LiB⁷⁺ at a bond length of 2.5, lowest δ state: a short moment bootstrap, with its complete proof

An electron moves around two fixed nuclei on the z axis: A, of charge 5, at z = −1.25, and B, of charge 3, at z = 1.25. The boron nucleus is A, not B. The electron's distances are a from A and b from B. E is the lowest level with angular momentum 2 about the z axis. In atomic units, without the constant Coulomb energy between A and B,
  H = −∇²/2 + V, with V = −5/a − 3/b.
A large variational calculation gives a computed E, which guides the searches but is not used in the proofs. The task is to bound E from both sides without a basis set, by a proof that can be checked by hand.

Use the prolate spheroidal coordinates λ = 2(a + b)/5 and μ = 2(a − b)/5, and let p = λ² − μ², so that λ ≥ 1, −1 ≤ μ ≤ 1 and V = 8μ/(5p) − 32λ/(5p). The lowest state is unique and has no nodes beyond those that its symmetry forces, so it is χ times a function of λ and μ, where χ = (x + iy)². As ∇²χ = 0, ∇²(χf) = χΔf, where Δf = ∇²f + 2∇χ·∇f/χ. Then
  |∇λ|² = 16(λ² − 1)/(25p), |∇μ|² = 16(1 − μ²)/(25p), ∇λ·∇μ = 0, Δλ = 96λ/(25p), Δμ = −96μ/(25p).

Let ψ be the lowest state, ⟨X⟩ the mean of X with weight |ψ|², and g = ∇ ln(ψ/χ). For any function f, ⟨f(H − E)⟩ = 0, which after integrating by parts reads
  ⟨f|g|²/2 + f(V − E) − Δf/4⟩ = 0.
For any vector field Y, integrating by parts gives
  ⟨Y·g + div Y/2⟩ = 0,
where div includes the weight |χ|², so that div(h∇v) = ∇h·∇v + hΔv. Here Y and ∇f must stay bounded near the charges, have no jumps, and grow at most like a power, so that no boundary term is left. The bootstrap keeps a few of these identities, forgets that they come from a wave function, and allows any probability distribution of the configuration and of g that satisfies them. The bound is the lowest energy of any allowed distribution. An identity that this distribution already satisfies can't improve it alone. One that it violates may not either, if other distributions tie with it. To prove a bound, add the identities with multipliers, so that f and Y become sums. Completing the square in g gives
  ⟨f(V − E) − Δf/4 + div Y/2 − |Y|²/(2f)⟩ ≤ 0, provided that f ≥ 0.
So if the function in these brackets is nowhere negative with E₀ in place of E, then (E − E₀)⟨f⟩ ≥ 0, and E ≥ E₀. “Proved” means that this was verified rigorously for all configurations by Bernstein subdivision. Proved bounds are rounded outwards, the window comes from the printed bounds, and its percentage is rounded up. Limits are for ε → 0⁺, and a vanishing probability can still add to a mean that is large there. The distributions are rounded, so they meet even the kept identities only to within about 3% of their terms.

Each round scans a list of 18 simple identities for single additions, taking each f with its matching Y. It also looks for groups, by adding all the identities up to some degree and, if they gain, dropping the least useful in turn. It sets aside additions that gain too little, are numerically doubtful, or would bring more than 6 new identities or 9 in all. Of the rest it keeps the one with the largest estimate of ln(old gap/new gap)/(n + 1), even if another has a better bound. Here n is the number of identities added, and the gap is to the computed E. Any other additions shown are picked afterwards, and only if their bounds are worse and don't nearly tie. The tests on the distributions also come afterwards, and play no part in the choice.

Start with (1) and (2):
  (1) f = 1: ⟨|g|²⟩/2 + 8⟨μ/p⟩/5 − 32⟨λ/p⟩/5 − E = 0.
  (2) Y = ∇λ: ⟨∇λ·g⟩ + 48⟨λ/p⟩/25 = 0.
With f = 1 and Y = 4.17∇λ, E ≥ −5.6 is proved.
The allowed distribution with the lowest energy is about this one (computed), which no wave function has:
  probability 1 at λ = 1/ε + 1, μ = 0 (far away, in the midplane), with g = −4.17∇λ
  probability 2.8ε at λ = 1, μ = ε − 1 (at A), with g = −4.17∇λ

Round 1. Some of the candidate identities, tested on this distribution with E = −5.6:
  (3) Y = μ∇μ: ⟨μ∇μ·g⟩ + 8⟨1/p⟩/25 − 56⟨μ²/p⟩/25 = 0.
    Here the left side is 0 + 0.45 − 3.14 ≈ −2.69.
  (4) Y = λ∇μ: ⟨λ∇μ·g⟩ − 48⟨λμ/p⟩/25 = 0.
    Here the left side is 0 + 2.69 ≈ 2.69.
  (5) Y = μ∇λ: ⟨μ∇λ·g⟩ + 48⟨λμ/p⟩/25 = 0.
    Here the left side is 0 − 2.69 ≈ −2.69.
Adding identities to those kept so far would give (computed):
  (3): E ≥ −2.7
  (4): E ≥ −4.1
  (5): no gain (meaning under about 1% of what is left to gain)
Keep (3). With f = 1 and Y = 2.7∇λ − 2.2μ∇μ, E ≥ −2.67 is proved.
The allowed distribution with the lowest energy is about this one (computed), which no wave function has:
  probability 1 at λ = 1.71, μ = −0.52 (1.5 from A), with g = −2.7∇λ − 1.14∇μ

Round 2. Some of the candidate identities, tested on this distribution with E = −2.67:
  (6) Y = ∇μ: ⟨∇μ·g⟩ − 48⟨μ/p⟩/25 = 0.
    Here the left side is −0.201 + 0.376 ≈ 0.175.
  (7) f = μ: ⟨μ|g|²⟩/2 + 24⟨μ/p⟩/25 − 32⟨λμ/p⟩/5 + 8⟨μ²/p⟩/5 − E⟨μ⟩ = 0.
    Here the left side is −0.94 − 0.19 + 2.14 + 0.16 − 1.39 ≈ −0.22.
  (5) as above.
    Here the left side is 0.652 − 0.643 ≈ 0.009.
  (4) as above.
    Here the left side is −0.343 + 0.643 ≈ 0.300.
Adding identities to those kept so far would give (computed):
  (6): E ≥ −2.516
  (5) and (7): E ≥ −2.558
  (4): E ≥ −2.535
Keep (6). With f = 1 and Y = 2.56∇λ + (1 − 1.07μ)∇μ, E ≥ −2.517 is proved.
The allowed distribution with the lowest energy is about this one (computed), which no wave function has:
  probability 0.941 at λ = 1.75, μ = −0.47 (1.6 from A), with g = −2.56∇λ − 1.5∇μ
  probability 0.059 at λ = 1.74, μ = 1 (on the axis, 0.93 from B), with g = −2.56∇λ + 0.07∇μ

Round 3. Some of the candidate identities, tested on this distribution with E = −2.517:
  (7) as above.
    Here the left side is −0.64 − 0.12 + 1.42 + 0.16 − 0.96 ≈ −0.14.
  (5) as above.
    Here the left side is 0.429 − 0.426 ≈ 0.003.
  (8) Y = μ²∇μ: ⟨μ²∇μ·g⟩ + 16⟨μ/p⟩/25 − 64⟨μ³/p⟩/25 = 0.
    Here the left side is −0.0547 − 0.0810 + 0.0135 ≈ −0.1222.
Adding identities to those kept so far would give (computed):
  (5) and (7): E ≥ −2.490
  (8): E ≥ −2.486
  (5): no gain
Keep (8). The optimum is near f = 1 and Y = 2.53∇λ + (1.08 − 0.971μ − 0.28μ²)∇μ.
The search goes on, and adds identities in one more round. A short proof is then sought for each round in turn, from the last back, and this is the latest round that gives one. The best bound proved along the way, by Bernstein subdivision, is E ≥ −2.4762, with f = 1 + 0.4674λ and Y = (2.46 + 1.3λ − 0.27μ)∇λ + (−0.13 + 1.2λ − 1.785μ − 0.53μ²)∇μ.

No short proof is found for E₀ = −2.49, so settle for E₀ = −2.5. Try larger and larger scales for the multipliers, rounding them to whole numbers one at a time and optimizing the rest again. The shortest proof found has f = 13 and Y = 33∇λ + (14 − 13μ − 4μ²)∇μ. Then
  Δf = 0
  div Y = −16(13 − 198λ + 92μ − 91μ² − 32μ³)/(25p)
  |Y|² = 17424(λ² − 1)/(25p) + 16(1 − μ²)(14 − 13μ − 4μ²)²/(25p)
  U = f(V − E₀) − Δf/4 + div Y/2 = 0.02(1625p − 16(13 + 62λ + 27μ − 91μ² − 32μ³))/p
No term of f is negative, so it remains to show that 2fU ≥ |Y|². Multiply by D = 25(λ² − μ²), which is positive:
  2DU = −208 − 992λ − 432μ + 1625λ² − 169μ² + 512μ³
  D|Y|² = −14288 − 5824μ + 17424λ² − 2224μ² + 7488μ³ − 656μ⁴ − 1664μ⁵ − 256μ⁶
  N = D(2fU − |Y|²) = 11584 − 12896λ + 208μ + 3701λ² + 27μ² − 832μ³ + 656μ⁴ + 1664μ⁵ + 256μ⁶
N/(Df²) is lowest near λ = 1.8, μ = −0.23, so try simple squares, including some that are small there, along with factors that can't be negative in any configuration, and choose among them by linear programming:
  N = 300(5 − 3λ)² + 974(2 − λ)² + 300μ⁴(1 + μ) + 30(1 − μ²)³ + 370μ⁴(1 + μ)² + 104(1 + μ)²(1 − μ²)² + 208μ²(1 − μ)²(1 − μ²) + 54 + 27λ² + 13μ² + 20μ⁶
In the final forms, every term is a product of squares and of factors that are nonnegative in the allowed ranges, so N ≥ 0 everywhere, and E ≥ −2.5.

For an upper bound, try ψ = χP exp(−S), with S = αλ and P a polynomial. With the parameters optimized (computed), a constant polynomial gives −2.3471. Add up to three more terms, one at a time, for as long as each closes at least 5% of the gap to the computed E and leaves the working short.
For the first of them, 10 candidates are tried. The best, and a few of those that do clearly worse, would give:
  λμ: −2.4114
  λ²: −2.3475
  λ³: −2.3475
  μ: −2.4215
Keep μ.
The other nine are tried for the next term, and are listed in the same way:
  λ: −2.4215
  λ³: −2.4217
  μ²: −2.4549
  λμ: −2.4215
  μ⁴: −2.4465
Keep μ².
The other eight are tried for the next term, and are listed in the same way:
  λ²μ²: −2.4549
  μ⁴: −2.4551
  λ³: −2.4550
  μ³: −2.4594
  λμ: −2.4549
Keep μ³.

Take S = 28λ/11 and P = 11 − 12μ + 14μ² − 8μ³. By the variational principle E ≤ ⟨WP² + |∇P|²/2⟩/⟨P²⟩, where ⟨X⟩ is now the mean of X with weight |χ|² exp(−2S). Here
  W = V + ΔS/2 − |∇S|²/2 = 8(784 − 572λ + 605μ − 784λ²)/(3025p)
  P² = 121 − 264μ + 452μ² − 512μ³ + 388μ⁴ − 224μ⁵ + 64μ⁶
  |∇P|²/2 = 128(9 − 42μ + 76μ² − 42μ³ − 49μ⁴ + 84μ⁵ − 36μ⁶)/(25p)
The volume element times |χ|² is proportional to (1 − μ²)²(λ² − 1)²(λ² − μ²), with μ from −1 to 1 and λ from 1 to ∞. Every integrand is then a polynomial times exp(−kλ), and the integrals Aₙ of λⁿ exp(−kλ) obey Aₙ = A₀ + nAₙ₋₁/k.
With the exact means, ⟨P²⟩ ≈ 198.885 and ⟨WP² + |∇P|²/2⟩ ≈ −489.131, which proves E ≤ −2.4593.

Together, −2.5 ≤ E ≤ −2.4593, a window of 0.0407. The continuum for this symmetry starts at 0, so the state is bound, and the window is at most 1.7% of its binding energy.